Moment hierarchy for the transverse-field Ising antiferromagnet on the stacked trellis lattice, J = (1, 1, 1, 1), h = 3.5

Spins 1/2 with Pauli matrices X, Y, Z sit on the infinite stacked trellis lattice (identical layers directly above each other). Its 3D cell has two sites (A1, A2), and A1(1,0,0) is A1 shifted by (1,0,0) cells. Each cell's seven bonds form four symmetry classes:
class 1, J₁ = 1: A1–A1(1,0,0), A2–A2(1,0,0) (in a layer, making chains)
class 2, J₂ = 1: A1–A2, A1–A2(1,0,0) (in a layer, making chains)
class 3, J₃ = 1: A1–A2(0,1,0) (in a layer, making dimers)
class 4, J₄ = 1: A1–A1(0,0,1), A2–A2(0,0,1) (between layers, making chains)
H = Σ J ZᵢZⱼ − h Σ Xᵢ counts each bond once, with h = 3.5. Bound the ground-state energy per site, e.

Bounds and proved ranges are rounded outwards (lower ends down, upper ends up). Gaps and percentages come from the printed numbers.

Let z₁, z₂, z₃, z₄ be the means of ⟨ZZ⟩ over each class and x that of ⟨X⟩ over the sites. Then e = z₁ + z₂ + 0.5 z₃ + z₄ − 3.5 x. Squares give a first bound. Products are symmetrized, so that anticommuting strings cancel, and a string outside H is bounded by ±1.
Call A1 site 0 and A1(1,0,0), A1(−1,0,0), A2, A2(1,0,0), A2(0,1,0), A1(0,0,1), A1(0,0,−1) sites 1 to 7, with T₁ = Z₀Z₁+Z₀Z₂, T₂ = Z₀Z₃+Z₀Z₄, T₃ = Z₀Z₅, T₄ = Z₀Z₆+Z₀Z₇ and T₅ = X₀. For V = −1.27 − 0.13 T₁ − 0.12 T₂ − 0.14 T₃ − 0.14 T₄ + T₅,
  0 ≤ V² = 1.6129 + 0.3302 T₁ + 0.3048 T₂ + 0.3556 T₃ + 0.3556 T₄ − 2.54 T₅ + 0.0169 T₁² + 0.0312 T₁T₂ + 0.0364 T₁T₃ + 0.0364 T₁T₄ − 0.26 T₁T₅ + 0.0144 T₂² + 0.0336 T₂T₃ + 0.0336 T₂T₄ − 0.24 T₂T₅ + 0.0196 T₃² + 0.0392 T₃T₄ − 0.28 T₃T₅ + 0.0196 T₄² − 0.28 T₄T₅ + T₅².
On average T₁ = 2z₁, T₂ = 2z₂, T₃ = z₃, T₄ = 2z₄, T₅ = x, T₁² ≤ 4, T₁T₂ ≤ 2 + 2z₂, T₁T₃ ≤ 2, T₁T₄ ≤ 4, T₁T₅ = 0, T₂² = 2 + 2z₁, T₂T₃ ≤ 2, T₂T₄ ≤ 4, T₂T₅ = 0, T₃² = 1, T₃T₄ ≤ 2, T₃T₅ = 0, T₄² ≤ 4, T₄T₅ = 0 and T₅² = 1, so 0.6892 z₁ + 0.672 z₂ + 0.3556 z₃ + 0.7112 z₄ − 2.54 x ≥ −3.3681.
Multiplying by 1.378 gives e ≥ −4.64125 + R, with the remainder R = 0.05029 z₁ + 0.07399 z₂ + 0.00999 z₃ + 0.01997 z₄ + 0.00012 x (rounded away from zero). Since z₁ ≥ −1, z₂ ≥ −1, z₃ ≥ −1, z₄ ≥ −1 and x ≥ −1, R ≥ −0.15436. So e ≥ −4.7957.

Any state bounds e from above. These repeat a unit along the given cell vectors, perhaps with commuting or disjoint gates on top, so that interval arithmetic can evaluate them on the infinite lattice.
optimized unit | repeated by | e ≤
four unentangled spins | (1,0,1) (1,0,−1) (0,1,0) | −3.725 + 10⁻⁶
four spins with 14 commuting gates exp(−iθSᶻSᶻ), one a bond, in local axes | (1,0,1) (1,0,−1) (0,1,0) | −3.7778
one 16-site cluster | (3,−1,0) (1,1,0) (0,0,2) | −3.7554
one 16-site cluster joined by four 4-site gates | (3,−1,0) (1,1,0) (0,0,2) | −3.7757

The matrix ⟨P†Q⟩ over any list of operators is positive semidefinite in every state. A ground state averaged over symmetries keeps its energy, so entries can be equated under translations and 8 point operations, and many vanish or coincide by spin symmetries and time reversal. Optimizing over the remaining entries, or moments, is a semidefinite program, whose dual certificate is verified in interval arithmetic. The list is centred on A1, with 1 included, and reach is the sum of an operator's sites' distances from the centre, in bonds. For example, with A1, A1(1,0,0), A2, A2(0,1,0) as sites 0 to 3, the matrix's real part includes
P \ Q | Z₀ | Z₁ | Z₂ | Z₃ | iY₀
Z₀ | 1 | z₁ | z₂ | z₃ | x
Z₁ | z₁ | 1 | ⟨Z₁Z₂⟩ | ⟨Z₁Z₃⟩ | 0
Z₂ | z₂ | ⟨Z₁Z₂⟩ | 1 | ⟨Z₂Z₃⟩ | 0
Z₃ | z₃ | ⟨Z₁Z₃⟩ | ⟨Z₂Z₃⟩ | 1 | 0
iY₀ | x | 0 | 0 | 0 | 1

rung | operators added (how many) | moments | e ≥ | relative gap to −3.7778 | uncertified z₁, z₂, z₃, z₄, x | seconds
1 | X, Y, Z to reach 1 (24); H's own bond strings to reach 1 (7) | 53 | −4.0122 | 6.2% | −0.43, −0.18, −0.51, −0.51, 0.75 | <0.1
2 | X, Y, Z to reach 2 (90); H's own bond strings to reach 4 (58) | 474 | −3.9157 | 3.7% | −0.44, −0.16, −0.50, −0.50, 0.73 | 0.2
3 | other Pauli strings on bonds to reach 2 (80) | 1097 | −3.8741 | 2.5% | −0.39, −0.13, −0.44, −0.44, 0.77 | 0.9
4 | X, Y, Z to reach 4 (477); H's own bond strings to reach 6 (179) | 4186 | −3.8520 | 2.0% | −0.40, −0.12, −0.45, −0.45, 0.76 | 50

Starting from rung 3's −3.8741, each group of operators is either dropped or extended by one shell, and the extensions' gains were used to choose rung 4:
operators | e ≥ if dropped | next reach (how many) | moments | e ≥ if extended
X, Y, Z | −3.9579 | 3 (231) | 1872 | −3.8578
H's own bond strings | −3.8844 | 5 (152) | 1855 | −3.8734
other Pauli strings on bonds | −3.9157 | not run | – | –
Dropping X, Y, Z costs most, 0.0838 or 87% of that rung's gap. Of the extensions that were run, that of X, Y, Z gains most, 0.0163 or 17% of that rung's gap.

Rung 4 raises the −4.7957 worked out above to −3.8520, with a separate certificate that isn't printed. So −3.8520 ≤ e ≤ −3.7778, which is 0.0528 to 0.1270 below the unentangled state's −3.725. Diagonalizing 16 sites with periods (2,0,−2) (1,1,1) (1,−1,1) gives an uncertified −3.8094. Minimizing and maximizing a mean under rung 3 and e ≤ −3.7778 bounds it too.
symmetry-averaged mean | rung 4, uncertified | best trial state | proved range
z₁ | −0.396 | −0.428 | −0.658 to −0.074
z₂ | −0.123 | −0.031 | −0.289 to 0.029
z₃ | −0.452 | −0.431 | not run
z₄ | −0.449 | −0.431 | not run
x | 0.759 | 0.764 | 0.587 to 0.941
ZZ on A1–A2(1,1,0) (2 steps) | 0.360 | not run | −0.014 to 0.654
ZZ on A1–A2(0,0,1) (2 steps) | 0.096 | not run | −0.057 to 0.270
ZZ on A1–A2(1,1,1) (3 steps) | −0.347 | not run | −0.657 to 0.041
ZZ on A1–A2(−1,0,1) (3 steps) | −0.237 | not run | not run
ZZ on A1–A2(2,1,1) (4 steps) | 0.230 | not run | not run

At other values of h, rung 3 and a state with commuting gates, its repeating unit and angles chosen afresh for each row, give these bounds, beside some of the rung's uncertified means:
h | e ≥ | e ≤ | relative gap | x | ZZ on A1–A2(1,1,0)
0.5 | −2.5252 | −2.5250 | 0.0079% | 0.10 | 0.99
1.5 | −2.7345 | −2.7266 | 0.29% | 0.33 | 0.89
2.5 | −3.1904 | −3.1382 | 1.7% | 0.58 | 0.63
4.5 | −4.7236 | −4.6713 | 1.1% | 0.91 | 0.13
5.5 | −5.6663 | −5.6439 | 0.40% | 0.96 | 0.05
7.5 | −7.6162 | −7.6087 | 0.099% | 0.98 | 0.02